Moment bounds for a square of two-orbital ions with four electrons

The cluster has eight orbitals and four electrons, with model parameters in eV:
- ions A, B, C and D: orbitals a and b at ε = 0, with b raised by 0.5; U = 2, J = 0.3
Each atom has Σ εᵢnᵢ + U Σ nᵢ↑nᵢ↓, plus Kanamori's (U − 5J/2)nᵢnⱼ − 2J Sᵢ·Sⱼ + J(c†ᵢ↑c†ᵢ↓cⱼ↓cⱼ↑ + h.c.) for each pair of its orbitals. The hopping −t Σσ (c†ᵢσ cⱼσ + h.c.) has t = 0.4 for A(a)–B(a), B(a)–C(a), C(a)–D(a) and A(a)–D(a); t = 0.1 for A(b)–B(b), B(b)–C(b), C(b)–D(b) and A(b)–D(b).

E(S) is this finite model's lowest energy with total spin S. Do high-degree operators on single atoms or bilinears between atoms give the better lower bound?

Bounds are rounded outwards (lower ones down, upper ones up, after a tiny safety margin that can shift even round values). Gaps and percentages come from the printed numbers, and those marked ≤ are rounded up.

Writing n(s) for n electrons with spin s, the interacting atoms have these lowest energies at and near their fillings:
- A, B, C and D: 0(0) at 0; 1(1/2) at 0; 2(0) at 1.917; 2(1) at 1.6

Without hopping, a lowest state has 1(1/2) on A, 1(1/2) on B, 1(1/2) on C and 1(1/2) on D, at 0. With it, numerical eigenvectors give E(0) ≤ −0.74362, E(1) ≤ −0.61285 and E(2) ≤ 0.0001. For certified lower bounds we minimize ⟨H⟩ over symmetric moments that make ⟨X†Y⟩ positive semidefinite for X and Y in one list for the whole cluster, in a state annihilated by Σnᵢ − 4, by the total Sᶻ − S and S⁺, and by operators that lead to an impossible sector. The list always has 1, c, c† and the bilinears within each atom.

One route adds the bilinears between atoms, which gives the D, Q and G conditions. The other makes each interacting atom's density matrix positive, and adds the spin-½ parts of its cubic operators c†cc and quintic ones c†c†ccc, with adjoints, in which just one orbital, a hopping one, appears an odd number of times. For example, with A's orbitals numbered in order, the commutator of c₁↑ with that atom's energy is 2n₁↓c₁↑ + 1.1n₂↑c₁↑ + 1.4n₂↓c₁↑ − 0.3S⁻₂c₁↓ + 0.3c†₁↓c₂↓c₂↑. Spin dressing adds Sᶻc↑ + S⁻c↓, with an ion's spin and another atom's hopping electron.

constraints | moments for each S | seconds | E(0) ≥ | E(1) ≥ | gap/|E(0)|
atomic density matrices | 44, 85 | 0.1 | −1.601 | −1.601 | 115%
those + cubic | 100, 197 | 0.2 | −0.894 | −0.6819 | 20%
those + cubic + quintic | 220, 437 | 0.8 | −0.894 | −0.6786 | 20%
DQG | 114, 260 | 0.7 | −0.7460 | −0.61294 | 0.32%
DQG + atomic density matrices | 117, 265 | 0.7 | −0.7460 | −0.61294 | 0.32%
both routes | 277, 585 | 2.5 | −0.7454 | −0.61291 | 0.24%
both + spin dressing | 365, 773 | 4.6 | −0.74442 | −0.61289 | 0.11%

For the singlet, which hopping takes down to −0.744 eV, the atomic route leaves 63 times the gap that DQG does. The trial states put the triplet 130.77 meV above the singlet, and the table proves at least 130.73 meV. These are some uncertified optimal moments for S = 0, each rounded on its own, where a hop is Σσ (c†c + h.c.).

mean of | first row | with cubic | DQG | last row | trial state, symmetrized
electrons in A(a) | 1.000 | 0.999 | 0.998 | 0.999 | 0.999
electrons in A(b) | 0.000 | 0.001 | 0.002 | 0.001 | 0.001
spin squared on A | 0.750 | 0.660 | 0.661 | 0.661 | 0.661
hop A(a)–B(a) | 1.000 | 0.851 | 0.756 | 0.754 | 0.754
hop A(b)–B(b) | 0.000 | 0.002 | 0.001 | 0.001 | 0.0003
spin product of A and B | −0.260 | −0.221 | −0.427 | −0.427 | −0.427

Scaling every hopping changes the comparison as follows.

S | factor | E(S) ≤ | with cubic | gap | DQG | gap
0 | 0.25 | −0.05940 | −0.0782 | 32% | −0.05966 | 0.44%
0 | 0.5 | −0.22264 | −0.2838 | 27% | −0.22349 | 0.38%
0 | 2 | −2.0998 | −2.365 | 13% | −2.1048 | 0.24%
0 | 4 | −5.2262 | −5.858 | 12% | −5.2709 | 0.86%
1 | 0.25 | −0.040594 | −0.0453 | 12% | −0.040595 | ≤0.01%
1 | 0.5 | −0.16151 | −0.1862 | 15% | −0.16152 | ≤0.01%
1 | 2 | −1.95133 | −2.137 | 9.5% | −1.95155 | ≤0.02%
1 | 4 | −5.0692 | −5.457 | 7.7% | −5.1006 | 0.62%